Solvable potentials from below for a Morse-like well

(a) A particle on the line has H = −d²/dx² + V with V = e^(−3x) − 10e^(−x) (ħ²/2m = 1). E₀ < E₁ < … are its levels. Bound the first levels from below, each by its own solvable potential, and enclose the spacing E₁ − E₀.
(b) As in (a), with V = e^(−3x) − 16e^(−x).

Bounds are rounded outwards (lower ones down, upper ones up). Percentages and bounds on E₁ − E₀ come from the rounded numbers as printed.

(a) Put y = e^(−x) > 0, so that y′ = −y and V = y³ − 10y.

By the min–max principle, V ≥ V₀ + C everywhere puts each level at least C above the matching level of V₀. The best V₀ can differ for each n.

Level n = 0. The Morse potential V₀ = 4y² − 14y has levels eₙ = −(3 − n)² for n < 3, and a continuum from 0. Since
  V − V₀ = y³ − 4y² + 4y = y(y − 2)² ≥ 0
min–max gives E₀ ≥ −9.

Level n = 1. With the same comparison to V₀ = 4y² − 14y, min–max gives E₁ ≥ −4.

Level n = 2. With the same comparison to V₀ = 4y² − 14y, min–max gives E₂ ≥ −1.

Upper bounds. The eigenvalues of H on any two-dimensional subspace, its Ritz values, lie above E₀ and E₁ in turn. Take φ = y^(7/3) e^(−7y/3) and the orthogonal χ = (y − 1)φ. Matrix elements are taken as (g, Hh) = ∫(g′h′ + Vgh). Averaging over the normalized φ², ⟨yⁿ⁺¹⟩/⟨yⁿ⟩ = (3n + 14)/14, so ⟨y⟩ = 1, ⟨y²⟩ = 17/14, ⟨y³⟩ = 85/49, ⟨y⁴⟩ = 1955/686 and ⟨y⁵⟩ = 25415/4802. Then
  (φ, Hφ) = ⟨y³ + 49y²/9 − 188y/9 + 49/9⟩ = 85/49 + 119/18 − 188/9 + 49/9 = −2087/294
  (φ, Hχ) = ⟨y⁴ + 40y³/9 − 86y²/3 + 86y/3 − 49/9⟩ = 1955/686 + 3400/441 − 731/21 + 86/3 − 49/9 = −705/686
  (χ, Hχ) = ⟨y⁵ + 31y⁴/9 − 319y³/9 + 63y² − 328y/9 + 49/9⟩ = 25415/4802 + 60605/6174 − 27115/441 + 153/2 − 328/9 + 49/9 = −4209/4802
  ‖χ‖² = ⟨y² − 2y + 1⟩ = 17/14 − 2 + 1 = 3/14
The Ritz values solve (E + 2087/294)(E + 1403/343) = 165675/33614, so E₀ ≤ −23027/4116 − √((6191/4116)² + 165675/33614) < −8.27 and E₁ ≤ −23027/4116 + √((6191/4116)² + 165675/33614) < −2.91.

So −9.00 ≤ E₀ ≤ −8.27 and −4.00 ≤ E₁ ≤ −2.91, which gives 4.27 ≤ E₁ − E₀ ≤ 6.09. Numerically (not certified) the levels are −8.302, −2.966 and −0.408, so the lower bounds −9.00, −4.00 and −1.00 miss by 13%, 19% and 11% of the first spacing.

(b) Put y = e^(−x) > 0, so that y′ = −y and V = y³ − 16y.

Level n = 0. The Morse potential V₀ = 289y²/64 − 663y/32 has levels eₙ = −(35/8 − n)² for n < 35/8, and a continuum from 0. Since
  V − V₀ + 7/8 = y³ − 289y²/64 + 151y/32 + 7/8 = (y − 7/3)²(y + 167/1344) + (3/112)(y − 49/18)² ≥ 0
min–max gives E₀ ≥ −1225/64 − 7/8 = −1281/64.

Level n = 1. The Morse potential V₀ = 4y² − 20y has levels eₙ = −(9/2 − n)² for n < 9/2, and a continuum from 0. Since
  V − V₀ = y³ − 4y² + 4y = y(y − 2)² ≥ 0
min–max gives E₁ ≥ −49/4.

Level n = 2. With the same comparison to V₀ = 4y² − 20y, min–max gives E₂ ≥ −25/4.

Upper bounds. Take φ = y⁴ e^(−5y/2) and the orthogonal χ = (y − 8/5)φ. Averaging over the normalized φ², ⟨yⁿ⁺¹⟩/⟨yⁿ⟩ = (n + 8)/5, so ⟨y⟩ = 8/5, ⟨y²⟩ = 72/25, ⟨y³⟩ = 144/25, ⟨y⁴⟩ = 1584/125 and ⟨y⁵⟩ = 19008/625. Then
  (φ, Hφ) = ⟨y³ + 25y²/4 − 36y + 16⟩ = 144/25 + 18 − 288/5 + 16 = −446/25
  (φ, Hχ) = ⟨y⁴ + 93y³/20 − 97y²/2 + 388y/5 − 128/5⟩ = 1584/125 + 3348/125 − 3492/25 + 3104/25 − 128/5 = −208/125
  (χ, Hχ) = ⟨y⁵ + 61y⁴/20 − 1461y³/25 + 821y²/5 − 3904y/25 + 1024/25⟩ = 19008/625 + 24156/625 − 210384/625 + 59112/125 − 31232/125 + 1024/25 = −444/125
  ‖χ‖² = ⟨y² − 16y/5 + 64/25⟩ = 72/25 − 128/25 + 64/25 = 8/25
The Ritz values solve (E + 446/25)(E + 111/10) = 5408/625, so E₀ ≤ −1447/100 − √((337/100)² + 5408/625) < −18.9 and E₁ ≤ −1447/100 + √((337/100)² + 5408/625) < −9.9.

So −20.1 ≤ E₀ ≤ −18.9 and −12.3 ≤ E₁ ≤ −9.9, which gives 6.6 ≤ E₁ − E₀ ≤ 10.2. Numerically (not certified) the levels are −18.96, −10.08 and −4.19, so the lower bounds −20.1, −12.3 and −6.3 miss by 13%, 25% and 24% of the first spacing.